Bounds from concavity in the extended Hubbard model on a chain with pentagons, hexagons and four sites per cell at n = 7/8

Spin-½ electrons move on an infinite one-dimensional lattice with sites A, B, C and D in each cell. Each cell's bonds, with the far end's cell offset in brackets, are of five types:
  α: A–B
  β: B–D, C–B(1)
  γ: C–D
  δ: A–A(1)
  ζ: D–C(1)
Each site has three bonds.

  H = Σ_bonds [−t T_ij + V n_i n_j] + Σ_sites U d_i,

with T_ij = Σ_σ (c†_iσ c_jσ + h.c.), n_i = n_i↑ + n_i↓ and d_i = n_i↑ n_i↓. Here t = 1, V = 1 and U = 6. There are n = 7/8 electrons per site, or 7/2 per cell, and e is the ground-state energy per site. What do energy bounds at other values of U prove about w = ⟨∂H/∂U⟩ per site, in any ground state at U = 6?

Bounds on e and w are rounded outwards (lower ones down, upper ones up). Gaps come from the printed numbers.

Here w = 0.25⟨d_i on A⟩ + 0.25⟨d_i on B⟩ + 0.5⟨d_i on C and D⟩, averaged over equivalent terms. The ground state at U = 6 is a trial state at any other U, so e(U) ≤ e(6) + (U − 6)w. A lower bound at a larger U therefore limits w from below, and one at a smaller U from above.

Lower bounds come from Anderson's argument. In a symmetry-averaged state equivalent terms have equal means, so one cell of H − μ Σ n_i has the same mean as any cluster operator h with the same total coefficient for each type of term. That mean is at least the lowest level of h over all particle numbers, or the sum of these if several clusters share h. The equivalent sites are C ~ D. The coefficients are optimized on the sites B0 C0 D0 C1 (I) and A0 A1 B1 A2 (II), and then on A0 C0 A1 B1 C1 D1 A2 C2, there with T_ij and S_i·S_j allowed on further pairs (S_i the spin at i), in 24 s a point. Sites are named by position, so B1 is site B of cell 1. Upper bounds are from matrix-product states of bond dimension up to 56. The gap between the two is given relative to the energy that the upper bound gains over uncorrelated sites, filled at random so as to minimize just the on-site terms.

At U = 6, with sites numbered from 1 as listed, the coefficients on four sites, at μ = 4.19, round to
  h on I = −2 T_13 − T_23 − T_34 + 4 d_1 + 0.28 d_2 + 11.44 d_3 + 0.28 d_4 + 2 n_1 n_3 + n_2 n_3 + n_3 n_4 − 2.79 n_1 − 0.94 n_2 − 6.5 n_3 − 0.94 n_4.
  h on II = −T_23 − (T_12 + T_24)/2 + 0.28(d_1 + d_4)/2 + 5.72 d_2 + 2 d_3 + n_2 n_3 + (n_1 n_2 + n_2 n_4)/2 − 0.94(n_1 + n_4)/2 − 3.25 n_2 − 1.4 n_3.
With 0, 1, 2, … electrons the lowest levels are about 0.00, −7.63, −10.081, −10.078, −10.075, −9.97, −9.46, −3.92, 9.66 on I; 0.00, −3.81, −5.045, −5.043, −5.042, −4.99, −4.73, −1.97, 4.82 on II. The proved minima give e ≥ [−10.0813 − 5.0446 + 4.19 × 3.5]/4 ≥ −0.116. A separate certificate, not shown, has less rounded coefficients, and its own minima over all particle numbers give −0.114.

At U = 12, the coefficients on four sites, at μ = 4.76, round to
  h on I = −2 T_13 − T_23 − T_34 + 8 d_1 + 2.49 d_2 + 19.03 d_3 + 2.48 d_4 + 2 n_1 n_3 + n_2 n_3 + n_3 n_4 − 3.17 n_1 − 1.3 n_2 − 6.92 n_3 − 1.3 n_4.
  h on II = −T_23 − (T_12 + T_24)/2 + 2.48(d_1 + d_4)/2 + 9.52 d_2 + 4 d_3 + n_2 n_3 + (n_1 n_2 + n_2 n_4)/2 − 1.3(n_1 + n_4)/2 − 3.46 n_2 − 1.59 n_3.
The levels are about 0.00, −8.04, −10.14, −10.494, −10.492, −8.51, −6.08, 2.05, 22.62 on I; 0.00, −4.02, −5.08, −5.251, −5.251, −4.26, −3.05, 1.01, 11.30 on II. The proved minima give e ≥ [−10.4938 − 5.2511 + 4.76 × 3.5]/4 ≥ 0.228. A separate certificate with less rounded coefficients gives 0.229.

The table's other lower bounds, including all those on 8 sites, come from separate certificates that are not shown. Unless stated otherwise, what follows uses the better lower bound in each row.
U | lower bound, 4 sites | lower bound, 8 sites | upper bound | uncorrelated sites | gap
0 | −1.204 | −0.928 | – | – | –
1.5 | −0.765 | −0.510 | – | – | –
3 | −0.476 | −0.226 | −0.018 | 1.148 | 18%
4.5 | −0.267 | −0.032 | – | – | –
6 | −0.114 | 0.108 | 0.305 | 1.148 | 23%
9 | 0.092 | 0.288 | – | – | –
12 | 0.229 | 0.393 | 0.555 | 1.148 | 27%
18 | 0.389 | 0.507 | – | – | –
24 | 0.476 | 0.567 | – | – | –

The chords from U = 6 are:
  to 0: w ≤ (0.305 + 0.928)/6 ≤ 0.206
  to 1.5: w ≤ (0.305 + 0.510)/4.5 ≤ 0.182
  to 3: w ≤ (0.305 + 0.226)/3 ≤ 0.177
  to 4.5: w ≤ (0.305 + 0.032)/1.5 ≤ 0.225
  to 9: w ≥ (0.288 − 0.305)/3 ≥ −0.006
  to 12: w ≥ (0.393 − 0.305)/6 ≥ 0.014
  to 18: w ≥ (0.507 − 0.305)/12 ≥ 0.016
  to 24: w ≥ (0.567 − 0.305)/18 ≥ 0.014
So 0.016 ≤ w ≤ 0.177, from U = 18 and 3. The trial state has 0.074 (uncertified). With four sites the range is 0.009 to 0.238. The short chord to 9 is not the best, and over so small a step the gap 0.197 amounts to 0.066 in w.

At U = 3 the best chords go to 9 and 0: w ≥ (0.288 + 0.018)/6 ≥ 0.051 and w ≤ (−0.018 + 0.928)/3 ≤ 0.304, against 0.146 in the trial state.
At U = 12 the best chords go to 24 and 6: w ≥ (0.567 − 0.555)/12 ≥ 0.001 and w ≤ (0.555 − 0.108)/6 ≤ 0.075, against 0.022 in the trial state.
These two ranges overlap, so they do not prove that w changes at all. Concavity also fills in the table: e(7.5) is at least the average of 0.108 and 0.288, so at least 0.198, and at most 0.305 + 1.5 × (0.177) ≤ 0.571.